Γ₈⊗t₂ Jahn–Teller model: fourth level of a sector

An electronic quartet is coupled to three degenerate vibrations aᵢ through Hermitian 4×4 matrices with ΓᵢΓₖ + ΓₖΓᵢ = 2δᵢₖ. Their number of quanta, N = Σaᵢ†aᵢ, has no cut-off, and in units of one quantum
H = N + ΣᵢΓᵢ(aᵢ + aᵢ†).
Enclose the fourth-lowest eigenvalue E among the states that H connects to a state with no quanta.

Bounds are rounded outwards (lower ones down, upper ones up). Gaps come from the printed numbers.

With A = ΣΓᵢaᵢ, anticommutation gives AA† + A†A = 2N + 3. So repeated A† generates a chain from N = 0, along which A†A takes the values 0, 3, 2, 5, 4, …. In this chain d(n) = ⟨n|H|n⟩ and β(n) = ⟨n−1|H|n⟩², counting sites from 0.
d(2j) = 2j, β(2j) = 2j.
d(2j+1) = 2j + 1, β(2j+1) = 2j+3.
Thus d = 0, 1, 2, 3, 4, 5, 6, 7, … and β = 0, 3, 2, 5, 4, 7, 6, 9, ….

For any weight q > 0, a link can lower the energy by at most qψ(n)² + (β/q)ψ(n−1)², by a completed square. So H ≥ diag R, with R(n) = d(n) − q(n) − β(n+1)/q(n+1) and q(0) = 0. For the tail, q(2j) = 0.32(2j) and q(2j+1) = 0.32(2j+3) give
R(2j) = 2j − 0.32(2j) − 3.125 = 1.36j − 3.125,
R(2j+1) = 2j + 1 − 0.32(2j+3) − 3.125 = 1.36j − 3.085.
Beyond site 13, R(n) ≥ R(14) = 6.395 ≥ x = 2.144, so there the pivots of H − x, eliminated inwards by p(n) = d(n) − x − β(n+1)/p(n+1), are at least q(n). From q(14) = 4.48, rounding down:
p(13): 10.856 − 14/4.48 → 7.731
p(12): 9.856 − 15/7.731 → 7.915
p(11): 8.856 − 12/7.915 → 7.339
p(10): 7.856 − 13/7.339 → 6.084
p(9): 6.856 − 10/6.084 → 5.212
p(8): 5.856 − 11/5.212 → 3.745
p(7): 4.856 − 8/3.745 → 2.719
p(6): 3.856 − 9/2.719 → 0.545
p(5): 2.856 − 6/0.545 → −8.154
p(4): 1.856 + 7/8.154 → 2.714
p(3): 0.856 − 4/2.714 → −0.618
p(2): −0.144 + 5/0.618 → 7.946
p(1): −1.144 − 2/7.946 → −1.396
p(0): −2.144 + 3/1.396 → 0.004
With three negative pivots, Sylvester's law of inertia allows at most three levels below x, so E ≥ 2.144.

Cutting the chain after site 13 can only raise each level (Ritz). At x = 2.147, rounding up:
p(13): 10.853 → 10.853
p(12): 9.853 − 15/10.853 → 8.471
p(11): 8.853 − 12/8.471 → 7.437
p(10): 7.853 − 13/7.437 → 6.105
p(9): 6.853 − 10/6.105 → 5.215
p(8): 5.853 − 11/5.215 → 3.744
p(7): 4.853 − 8/3.744 → 2.717
p(6): 3.853 − 9/2.717 → 0.541
p(5): 2.853 − 6/0.541 → −8.237
p(4): 1.853 + 7/8.237 → 2.703
p(3): 0.853 − 4/2.703 → −0.626
p(2): −0.147 + 5/0.626 → 7.841
p(1): −1.147 − 2/7.841 → −1.402
p(0): −2.147 + 3/1.402 → −0.007
Four are negative, so E < 2.147.

Likewise, with more digits and enough sites to converge, for levels 1 to 5:
level | uncoupled | lower | upper
1 | 0 | −1.6622 | −1.6621
2 | 1 | −0.3686 | −0.3685
3 | 2 | 0.9710 | 0.9711
4 | 3 | 2.1454 | 2.1455
5 | 4 | 2.8822 | 2.8823
Levels 4 and 5 stay at least 0.736 apart.

Levels 3 to 5 have the mean spacing D ≈ 0.956. Each row is a separate certificate, whose pivots keep more digits than the worked ones.
last site kept | lower (pivots) | upper (chain cut there) | gap/D | time
3 | −0.41 (tail) | 5.04 | 5.7 | 3 ms
5 | 0.95 (tail) | 2.77 | 1.9 | 4 ms
7 | 1.93 | 2.36 | 0.45 | 5 ms
10 | 2.126 | 2.157 | 0.032 | 5 ms
14 | 2.145390 | 2.145418 | 2.9e-5 | 5 ms
17 | 2.145406825 | 2.145406863 | 4.0e-8 | 4 ms
(tail): set by the least R further out.

The uncertified eigenvector's largest weights are 25% on site 1, 17% on site 0 and 15% on site 7, with ⟨N⟩ ≈ 3.73.